A wire network of six cells at flux 1/4 per square

· · 1 · · · ·
· · 1 · · · ·
· 2 2 · · · ·
3 2 2 2 4 5 5
6 2 2 2 · · ·

Equal digits mark the unit squares of one cell, and thin wires follow the cells' outlines. With f = 1/4 flux quanta per square, bound the lowest eigenvalue λ of (−i d/ds − a)², where a is the vector potential along a wire and junctions are Kirchhoff. In a superconductor, λ sets the Little–Parks shift of Tc.

Bounds are rounded outwards (lower ones down, upper ones up). Percentages come from the printed bounds.

From the picture's lower left corner, the junctions are at A(2, 3), B(3, 3), C(1, 2), D(4, 2), E(5, 2), F(0, 1), G(1, 1), H(4, 1), I(5, 1), J(1, 0). A ring of length P whose flux is δ from an integer costs at least (2πδ/P)². Share out each wire's kinetic energy among rings:

cells enclosed | wires | P | flux | level | share | share×level ≥
1 | AB AB′ | 6 | 1/2 | π²/36 | 1/4 | 0.0685
3 | CF CG FG | 4 | 1/4 | π²/64 | 1/4 | 0.0385
4 | DE DH EI HI | 4 | 1/4 | π²/64 | 1/4 | 0.0385
5 | EI EI′ | 6 | 1/2 | π²/36 | 1/4 | 0.0685
6 | FG FJ GJ | 4 | 1/4 | π²/64 | 1/4 | 0.0385
1, 2 | AB′ AC BD CG DH GJ HJ | 16 | 5/2 | π²/256 | 1/4 | 0.0096
2, 3, 4 | AB AC BD CF DE EI FG GJ HI HJ | 16 | 5/2 | π²/256 | 1/4 | 0.0096
2, 3, 6 | AB AC BD CF DH FJ HJ | 14 | 5/2 | π²/196 | 1/2 | 0.0251

No wire's shares may exceed 1 in all, and each wire collects share×level from every ring through it. The phase θ is for later.

wire | cells beside it | ℓ | θ = 2πf∫x dy | share used | cost per probability
AB | 1, 2 | 1 | 0 | 1 | 0.0685 + 0.0096 + 0.0251 = 0.1032
AB′ | 1 | 5 | −π | 1/2 | 0.0685 + 0.0096 = 0.0781
AC | 2 | 2 | −π/2 | 1 | 0.0096 + 0.0096 + 0.0251 = 0.0443
BD | 2 | 2 | −3π/2 | 1 | 0.0096 + 0.0096 + 0.0251 = 0.0443
CF | 3 | 2 | 0 | 1 | 0.0385 + 0.0096 + 0.0251 = 0.0732
CG | 2, 3 | 1 | −π/2 | 1/2 | 0.0385 + 0.0096 = 0.0481
DE | 4 | 1 | 0 | 1/2 | 0.0385 + 0.0096 = 0.0481
DH | 2, 4 | 1 | −2π | 1 | 0.0385 + 0.0096 + 0.0251 = 0.0732
EI | 4, 5 | 1 | −5π/2 | 3/4 | 0.0385 + 0.0685 + 0.0096 = 0.1166
EI′ | 5 | 5 | −7π/2 | 1/4 | 0.0685
FG | 3, 6 | 1 | 0 | 3/4 | 0.0385 + 0.0385 + 0.0096 = 0.0866
FJ | 6 | 2 | 0 | 3/4 | 0.0385 + 0.0251 = 0.0636
GJ | 2, 6 | 1 | −π/2 | 3/4 | 0.0385 + 0.0096 + 0.0096 = 0.0577
HI | 4 | 1 | 0 | 1/2 | 0.0385 + 0.0096 = 0.0481
HJ | 2 | 4 | −2π | 1 | 0.0096 + 0.0096 + 0.0251 = 0.0443

The cheapest wire bounds the whole, so λ ≥ 0.0443, set by AC, BD and HJ. From above, London's trial state has constant modulus. If its phase winds (1, 2, 0, 0, 1, 0) times around the cells, its loop currents 2πj obey Kirchhoff's equations, with lengths as resistances and winding − flux as the source:

6j₁ − j₂ = 1 − 1/2
−j₁ + 12j₂ − j₃ − j₄ − j₆ = 2 − 2
−j₂ + 4j₃ − j₆ = −1/4
−j₂ + 4j₄ − j₅ = −1/4
−j₄ + 6j₅ = 1 − 1/2
−j₂ − j₃ + 4j₆ = −1/4

Thus j = (14, −2, −15, −8, 13, −15)/172, and Σj×(right side) = 23/172. Times 4π², over the total length 30, this gives λ ≤ 0.1760. The windings (0, 2, 0, 0, 1, 0) give the next-lowest value, 0.1845.

Solving on each wire gives an exact count. The levels below k² number Σ⌊kℓ/π⌋ plus the negative pivots of the Hermitian matrix with diagonal Σ cot kℓ and off-diagonals −Σexp(iθ)/sin kℓ.

Here every kℓ is below π, so only the pivots count.

k | pivots, A to J | count
0.3794 | 3.22, 2.39, 3.73, 5.13, 3.26, 4.04, 3.46, 3.00, 1.24, 0.00020 | 0
0.3795 | 3.22, 2.38, 3.73, 5.13, 3.26, 4.04, 3.45, 3.00, 1.23, −0.0041 | 1

The count gives 0.143944 ≤ λ ≤ 0.144021. The rings reach 31% of that upper bound, and London's exceeds it by 22%.

The three methods at this and other fields:

flux f | rings' bound, best shares | λ | London's bound | windings
1/12 | 0.0147 | 0.0281 to 0.0282 | 0.0285 | (0, 1, 0, 0, 0, 0)
1/6 | 0.0406 | 0.106 to 0.107 | 0.114 | (0, 2, 0, 0, 0, 0)
1/4 | 0.0458 | 0.143944 to 0.144021 | 0.176 | (1, 2, 0, 0, 1, 0)
1/3 | 0.0272 | 0.129 to 0.130 | 0.174 | (1, 3, 0, 0, 1, 0)
5/12 | 0.0258 | 0.0908 to 0.0909 | 0.217 | (1, 3, 0, 0, 1, 1)
1/2 | 0.0189 | 0.0711 to 0.0712 | 0.220 | (1, 4, 0, 0, 1, 1)